How low can the lattice energy of rigid-ion Mg₂PCl be, over all crystal structures?

Ions are modelled as classical hard spheres with central point charges: Mg²⁺ of radius 0.7 Å, P³⁻ of radius 2.1 Å and Cl⁻ of radius 1.8 Å. Two ions that don't overlap have the energy Z_i Z_j/r, with r in Å, so the unit is e²/(4πε₀ Å), about 14.4 eV. The radii only define a model, which needn't reproduce a real compound. Bound E₀, the infimum of the Ewald energy per formula unit over all periodic arrangements with the composition Mg₂PCl, at any density and with any cell.

Bounds are rounded outwards (lower ones down, upper ones up), and the separate crystals' energies up. Gaps come from the printed bounds, as does the final percentage saved, which is rounded up.

Onsager spreads each charge over its ion's surface. By Newton's theorem no pair energy changes, and the total with the self-energies Z²/(2R) is a nonnegative field energy. So E₀ ≥ −(8/0.7 + 9/2.1 + 1/1.8)/2 ≈ −(11.4286 + 4.2857 + 0.5556)/2 ≥ −8.14. Shells of like sign may overlap, since that only lowers their repulsion. So the cations' shells can grow by δ if the anions' shrink by δ. The best δ solves 8/(0.7 + δ)² = 9/(2.1 − δ)² + 1/(1.8 − δ)², and δ = 0.6 gives E₀ ≥ −(8/1.3 + 9/1.5 + 1/1.2)/2 ≈ −(6.1538 + 6 + 0.8333)/2 ≥ −6.50.

The contact distances are Mg–Mg 1.4, Mg–P 2.8, Mg–Cl 2.5, P–P 4.2, P–Cl 3.9, Cl–Cl 3.6, and the radius ratios are 0.33 and 0.39. Each structure type (or its antitype) below has its free parameters tuned within a range and is shrunk until ions touch. Only the nearest shells are listed.
type | P around Mg | Cl around Mg | touching, to 0.5% | volume (Å³) | E, at most
γ-LiFeO₂ (c/a = 2.31) | 3 at 2.80, 4 at 5.32 | 2 at 2.80, 1 at 3.59 | Mg–P | 98.3 | −5.404
α-NaFeO₂ (c/a = 4.36) | 3 at 2.80, 1 at 4.71 | 3 at 2.94, 1 at 4.45 | Mg–P, P–P, P–Cl | 93.4 | −5.358
chalcopyrite (c/a = 2.1) | 2 at 2.80, 2 at 4.76 | 2 at 2.50, 2 at 4.92 | Mg–P, Mg–Cl | 113 | −5.105
The first is I4₁/amd (origin choice 1) with a = 5.547 and c/a = 2.305, Cl at (0, 0, 0), P at (0, 0, 1/2), Mg at (0, 0, 0.281). Separate crystals, (1/2) Mg₃P₂ (corundum type, −8.7959 each) + (1/2) MgCl₂ (rutile type, −1.8689 each), give −5.332.
The γ-LiFeO₂ type lies 1.096 above the better smearing bound. No shells overlap in it, so all of that is field energy.

More generally, replace each pair energy by a smooth h_ij(r) that is no larger beyond contact. If the matrix of Fourier transforms ĥ_ij(k) is positive semidefinite, the sum of h over all pairs and self-pairs is a sum of squares over k, so E₀ ≥ −[2h_MgMg(0) + h_PP(0) + h_ClCl(0)]/2. A semidefinite program takes h_ij as a Gaussian-smoothed pair energy plus a polynomial in r² times a Gaussian, and interval arithmetic verifies it. Its dual is the relaxed optimum, a set of neighbour shells (uncertified, and counted only above 0.02 neighbours) that no crystal need have. Gaps are relative to the best lattice energy found.
method | P touching Mg | Cl touching Mg | h_MgMg(0), h_PP(0), h_ClCl(0) | lower bound | gap | seconds (per Gaussian width)
ionic radii | – | – | 5.714, 4.286, 0.556 | −8.14 | 51% | –
shifted radii | – | – | 3.077, 6.000, 0.833 | −6.50 | 20% | –
degree 3 | 4.88 | 1.63 | 2.527, 5.852, 0.803 | −5.855 | 8.3% | 1.5
degree 7 | 3.92 | 1.48 | 2.345, 5.839, 0.812 | −5.671 | 4.9% | 2.2
degree 15 | 3.89 | 1.45 | 2.3178, 5.8664, 0.8144 | −5.659 | 4.7% | 3.1
degree 23 | 3.89 | 1.45 | 2.317, 5.867, 0.814 | −5.658 | 4.7% | 6.8
So −5.658 ≤ E₀ ≤ −5.404.

nearest shells | relaxed optimum | γ-LiFeO₂ type
Mg around Mg | 11.2 at 3.74, 4.86 at 5.05 | 2 at 3.67, 4 at 4.00
P around Mg | 3.89 at 2.80, 5.47 at 4.83 | 3 at 2.80, 4 at 5.32
Cl around Mg | 1.45 at 2.50, 2.3 at 4.49 | 2 at 2.80, 1 at 3.59
P around P | 10.7 at 4.20, 6.86 at 6.27 | 4 at 4.23, 4 at 5.55
Cl around P | 5.29 at 3.90, 1.65 at 5.93 | 4 at 3.92, 4 at 4.23
Cl around Cl | 3.04 at 5.59, 7.34 at 7.83 | 4 at 4.23, 4 at 5.55
Without the hard cores between like charges, the bound falls to −5.796, and the optimum has P–P pairs at 3.86 and P–Cl pairs at 3.47.

So forming Mg₂PCl from the separate crystals above can save at most 6.2% of their lattice energy.